Stability against breakup of charges (−2, +3, +3, −2, −2) of masses (1.5, 1, 1, 1, 1)

Five point charges move in continuous three-dimensional space, with H = Σ pᵢ²/2mᵢ + Σᵢ<ⱼ qᵢqⱼ/rᵢⱼ and ħ = 1. Particles 1 to 5 have charges −2, +3, +3, −2, −2 and masses 1.5, 1, 1, 1, 1. E is the bottom of the spectrum, at zero total momentum, with identical particles symmetric in space. Labels such as 12 name groups of particles. Is there a bound state, and by how much?

All bounds are rounded outwards (lower ones down, upper ones up). Percentages come from the printed numbers and, except the first trial function's, are rounded down.

By the HVZ theorem the continuum starts at the lowest breakup into two fragments. A trial energy proves binding only against lower bounds on those. A fragment with no attraction counts as 0, and a pair with attraction −g/r and ν = 1/mᵢ + 1/mⱼ has −g²/(2ν). Triples are bounded below by a verified local energy (Barta) or by their pairs, and quadruples by a splitting into triples. Upper bounds come from Gaussians or from their own breakups. Rounded outwards:
12, 13: g = 6, ν = 5/3, energy −10.8
24, 25, 34, 35: g = 6, ν = 2, energy −9
123: [−10.8140, −10.8000], not shown to be below its pair 12
124, 125, 134, 135: [−13.1604, −13.1120], at least 21% below its pair 12
234, 235: [−9.0121, −9.0000], not shown to be below its pair 24
245, 345: [−11.7818, −11.7576], at least 30% below its pair 24
1234, 1235: [−22.1242, −19.8000]
1245, 1345: [−14.4541, −13.1120]
2345: [−19.9013, −18.0000]

The breakups, up to symmetry, are:
fragments | their charges | energy
245 + 13 | −1, +1 | [−22.5818, −22.5576]
124 + 35 | −1, +1 | [−22.1604, −22.1120]
1234 + 5 | +2, −2 | [−22.1242, −19.8000]
2345 + 1 | +2, −2 | [−19.9013, −18.0000]
1245 + 3 | −3, +3 | [−14.4541, −13.1120]
123 + 45 | +4, −4 | [−10.8140, −10.8000]
234 + 15 | +4, −4 | [−9.0121, −9.0000]
145 + 23 | −6, +6 | 0
The lowest is 245 + 13. If the lowest breakup has oppositely charged fragments, their 1/r tail binds them. Here every breakup is of that type. So the system is bound whatever a trial function gives.

A first trial function is exp(−Σ aᵢⱼrᵢⱼ²), with a₁₂ = a₁₃ = 1.3, a₂₄ = a₂₅ = a₃₄ = a₃₅ = 0.87 and the rest zero. Its kinetic energy is (3/2)Σaν ≈ (3/2)(2 × 1.3 × 5/3 + 4 × 0.87 × 2) ≈ 16.94. Each ⟨1/r⟩ is √(8/(πΩ)), where Ω is the pair's resistance in a network of conductances aᵢⱼ: Ω₁₂ = Ω₁₃ = 0.5491, Ω₁₄ = Ω₁₅ = 0.9593, Ω₂₃ = 0.6579, Ω₂₄ = Ω₂₅ = Ω₃₄ = Ω₃₅ = 0.7392, Ω₄₅ = 1.149. The potential energy is −12 × 2.153 + 8 × 1.629 + 9 × 1.967 − 24 × 1.856 + 4 × 1.489 ≈ −33.69. The total, about −16.75, is 26% short of −22.5818.

Sums of such Gaussians, symmetrized and with every aᵢⱼ locally optimized as a random search adds terms, under a growing cap on their widths, give in ball arithmetic the upper bounds U. Margins are relative, and rounded down.
Gaussians | U | margin below −22.5818 | below −22.5576 (no proof) | seconds
1 | −20.67 | −8.47% | −8.37% | 0.02
4 | −23.91 | 5.88% | 5.99% | 0.1
12 | −25.02 | 10.7% | 10.9% | 0.6
35 | −25.3444 | 12.2% | 12.3% | 1.9
100 | −25.4044 | 12.4% | 12.6% | 7.7
300 | −25.4147 | 12.5% | 12.6% | 44

U first passes −22.5818 with four Gaussians. The system is bound, by at least 2.83. A separate splitting of H into triples gives E ≥ −33.416, so the binding energy is at most 10.9.

In the last trial state (⟨1/r⟩ is rounded so as to raise the energy, and ⟨r⟩ is uncertified):
pairs | qᵢqⱼ | ⟨1/r⟩ | ⟨r⟩ | ⟨r⟩ of the pair alone
12, 13 | −6 | 2.5890 | 0.608 | 0.417
14, 15 | +4 | 1.6421 | 0.789 | –
23 | +9 | 1.5541 | 0.804 | –
24, 25, 34, 35 | −6 | 2.2065 | 0.688 | 0.500
45 | +4 | 1.5185 | 0.849 | –